Two-mode Dicke model of 20 qubits with a diamagnetic term and a direct dipole coupling

N = 20 qubits with Pauli matrices X, Y, Z couple to two untruncated modes through q = a + a†, q′ = b + b† and y = ΣXᵢ/√N. In units of a's quantum,
H = a†a + 2.25b†b + 0.5ΣZᵢ + 0.25q² + 0.5qy + 0.3q′y + 0.25y².
Enclose the ground energy E over all spin sectors, and ⟨q²⟩.

Bounds and percentage ranges are rounded outwards (lower ends down, upper ends up), and product states' energies are rounded up. Gaps and percentage errors come from the printed numbers.

With |A|² = A†A, a†a = |a − a†|²/4 + q²/4 − 1/2, so the commuting coordinates x = (q, q′, y) have the potential xᵀKx/4, with K = [2, 0, 1; 0, 2.25, 0.6; 1, 0.6, 1]. The qubits' splitting is Δ = 1. If their total spin were an oscillator (Holstein–Primakoff), the squared frequencies would be the eigenvalues of diag(1, 2.25, 1)(K + diag(0, 0, 1)), so z³ − 9.0625z² + 22.44z − 13.5675 = 0 and z ≈ 0.898, 2.83, 5.33. The unrounded roots estimate E as (Σ√z − 4.25)/2 − 10 ≈ −9.655038. A product state with ⟨X⟩ = 0, and each mode in its best Gaussian state, gives E ≤ −9.54289. Ritz's method on 19866 permutation-symmetric states about it gives E ≤ −9.65475, a gain of C ≈ 0.112.

From below, subtract |A|²/4 for one operator A on each mode and each qubit, as if the ground state were a Gaussian in x.
For a: A = (a − a†) + 1.363q − 0.017q′ + 0.375y. Its commutator leaves (1.363 − 1)/2 = 0.1815.
For b: A = 1.5(b − b†) − 0.026q + 1.489q′ + 0.256y. Its commutator leaves (2.2335 − 2.25)/2 = −0.00825.
For a qubit: A = −icY + 0.986(X − y/√20) + (0.372q + 0.169q′ + 1.327y)/√20. Its own X has the weight 0.986 + (1.327 − 0.986)/20 = 1.00305, so c = 1/1.00305 ≈ 0.996959 makes the commutator supply 0.5Z. In the sum over the group, Σ(X − y/√N)² = N − y² and its cross terms cancel, so the group costs 20(c² + 0.986²)/4 ≤ 9.83062.
Let W's rows be the linear forms in x that end each A. What is left of K is
K + diag(0, 0, 0.986²) − WᵀW = [0.003171, −0.000983, 0.001887; −0.000983, 0.004029, 0.000928; 0.001887, 0.000928, 0.005106].
That is positive semidefinite, with the nonzero pivots 0.0032, 0.0037, 0.0034, so E ≥ 0.1815 − 0.00825 − 9.83062 = −9.65737.

With more digits, and with parts of W left out:
restriction | lower bound | gap/C | time
no x in the modes' A (adiabatic) | −11.417 | 16 | 9 ms
W diagonal | −10.334 | 6.1 | 9 ms
no q or q′ in the qubits' A | −9.714 | 0.53 | 9 ms
no y in the modes' A | −9.735 | 0.72 | 9 ms
no restriction | −9.65493 | 0.0016 | 9 ms
The oscillator estimate is too low by 0.096% to 0.26% of C.

Re-optimized squares give H + 0.01q² ≥ −9.64701 and H − 0.01q² ≥ −9.66296. Subtracting E ≤ −9.65475 and dividing shows 0.774 ≤ ⟨q²⟩ ≤ 0.821 in the ground state, where a's vacuum has 1.

With one thing changed, and C taken afresh in each row:
change | product state's ⟨X⟩ | its energy | oscillator estimate | E | gap/C
mode–qubit couplings × 0.25 | 0 | −9.542893 | −9.589659 | [−9.588751, −9.588658] | 0.0020
× 0.5 | 0 | −9.54289 | −9.60159 | [−9.60083, −9.60072] | 0.0019
× 0.75 | 0 | −9.54289 | −9.62263 | [−9.62213, −9.62199] | 0.0018
× 1.5 | 0 | −9.5428 | −9.7820 | [−9.7831, −9.7819] | 0.0050
× 2 | 0.806 | −10.951 | unstable | [−11.256, −11.082] | 1.3
each N × 4 | 0 | −39.542893 | −39.655038 | [−39.655013, −39.654967] | 4.1e-4
each N × 20 | 0 | −199.542893 | −199.655038 | [−199.655038, −199.655024] | 1.2e-4